A four-state model of the dipole moment μ_z of HOBe, bounded by hand

HOBe is linear, in the order H–O–Be along z. It has O–H = 0.95 Å and O–Be = 1.40 Å. Take the Coulomb Hamiltonian Ĥ of 7 electrons (6 more are frozen) in 8 orbitals: 4σ² 1π⁴ 5σ¹ of Hartree–Fock (ROHF) in cc-pVDZ, and the 4 virtual combinations closest to the ANO-RCC-MB space. A is the dipole moment μ_z, Σqz over all charges q, about the centre of nuclear charge (in D).

Keep only the ROHF determinant Φ and the normalized parts 1π² → 2π² of ĤΦ, 1π → 2π of AΦ and 4σ 1π → 2π 7σ of ĤΦ. In that order, rounding defines a finite model. With rows separated by semicolons, the energy above Φ's, in 0.01 Eh, is
H = [0, 11, 0, 13; 11, 133, −28, 15; 0, −28, 55, −16; 13, 15, −16, 172],
and A = −1.241 + 0.1B, with
B = [0, 0, 31, 0; 0, −124, 37, 0; 31, 37, −62, −15; 0, 0, −15, −57].
Enclose ⟨B⟩ in the lowest eigenvector ψ of H, whose eigenvalue is E₀. Bounds are rounded outwards.

The bounds on s² and 2sΔ, and the second proof's energy U, are rounded up before they are used. Widths and the percentage come from the printed numbers.

Without its first row and column, H has Gershgorin discs that start at 133 − 28 − 15 = 90, 55 − 28 − 16 = 11 and 172 − 15 − 16 = 141. By interlacing, its second eigenvalue is at least β = 11. The discs of B give −161 ≤ B ≤ 31. A trial vector with mean energy U and variance σ² is within an angle of ψ whose sine s obeys s² ≤ σ²/(σ² + (β − U)²). If B has mean b and variance Δ² in it, splitting ψ along and across it gives b − 2sΔ − s²(b + 161) ≤ ⟨B⟩ ≤ b + 2sΔ + s²(31 − b).

Φ itself has U = b = 0, σ² = 11² + 13² = 290 and Δ² = 31² = 961. So s² ≤ 290/(290 + 11²) ≈ 0.706, 2sΔ ≤ 52.1, and ⟨B⟩ lies in [−166, 74].

First-order perturbation theory gives (1, −11/133, 0/55, −13/172), and 20 times that rounds to v = (20, −2, 0, −2). Then v·v = 408, Hv = (−48, −76, 88, −114) and Bv = (0, 248, 576, 114), so U = −580/408 ≈ −1.4216, σ² = 28820/408 − U² ≈ 68.616, b = −724/408 ≈ −1.775 and Δ² = 406276/408 − b² ≈ 992.6. So s² ≤ 68.616/(68.616 + 12.422²) ≈ 0.308, 2sΔ ≤ 35.0, and ⟨B⟩ lies in [−86, 44].

Correcting each entry but the first by its residual over H_ii − U gives (20, −2 + 78.8/134.4, −88/56.4, −2 + 116.8/173.4), and 5 times that rounds to v = (100, −7, −8, −7). Then v·v = 10162, Hv = (−168, 288, −132, 119) and Bv = (−248, 572, 3442, 519), so U = −18593/10162 ≈ −1.8297, σ² = 142753/10162 − U² ≈ 10.700, b = −59973/10162 ≈ −5.902 and Δ² = 12505413/10162 − b² ≈ 1196. So s² ≤ 10.700/(10.700 + 12.83²) ≈ 0.0611, 2sΔ ≤ 17.1, and ⟨B⟩ lies in [−33, 14].

A second proof needs no gap. If H + λB − L is positive, its mean in ψ gives λ⟨B⟩ ≥ L − E₀ ≥ L − U, with U = −1.829 from the last v. Each L is just under the lowest eigenvalue of H + λB, found numerically, at the best of 12 round λ of each sign. For λ = 0.05 and L = −2.217 that matrix is [2.217, 11, 1.55, 13; 11, 129.017, −26.15, 15; 1.55, −26.15, 54.117, −16.75; 13, 15, −16.75, 171.367]. Eliminating from the last row up, exactly but shown rounded, leaves [1.2308, 9.8621, 2.8207; 9.8621, 127.704, −24.6838; 2.8207, −24.6838, 52.4798], then [1.0792, 11.1888; 11.1888, 116.094], and finally 1.0792 − 11.1888²/116.094 ≈ 0.0009. All pivots are positive, so ⟨B⟩ ≥ (−2.217 + 1.829)/0.05 = −7.76.

For λ = −0.05 and L = −1.708 that matrix is [1.708, 11, −1.55, 13; 11, 140.908, −29.85, 15; −1.55, −29.85, 59.808, −15.25; 13, 15, −15.25, 176.558]. Eliminating from the last row up, exactly but shown rounded, leaves [0.7508, 9.8955, −0.4271; 9.8955, 139.6336, −28.5544; −0.4271, −28.5544, 58.4908], then [0.7477, 9.687; 9.687, 125.6938], and finally 0.7477 − 9.687²/125.6938 ≈ 0.001. All pivots are positive, so ⟨B⟩ ≤ (−1.708 + 1.829)/(−0.05) = −2.42.

The second proof's interval is 8.8 times narrower than the first proof's best. Together they put ⟨B⟩ in [−7.76, −2.42], and this model's ⟨A⟩ in [−2.017, −1.483] D. Diagonalization (uncertified) gives E₀ = −1.902, a second eigenvalue of 45.5 against β = 11, and ⟨B⟩ = −5.043, of whose size the width is 106%. With all ²A₁ states of these orbitals, ⟨A⟩ would be −1.69; the bounds cover neither the truncation nor the rounding.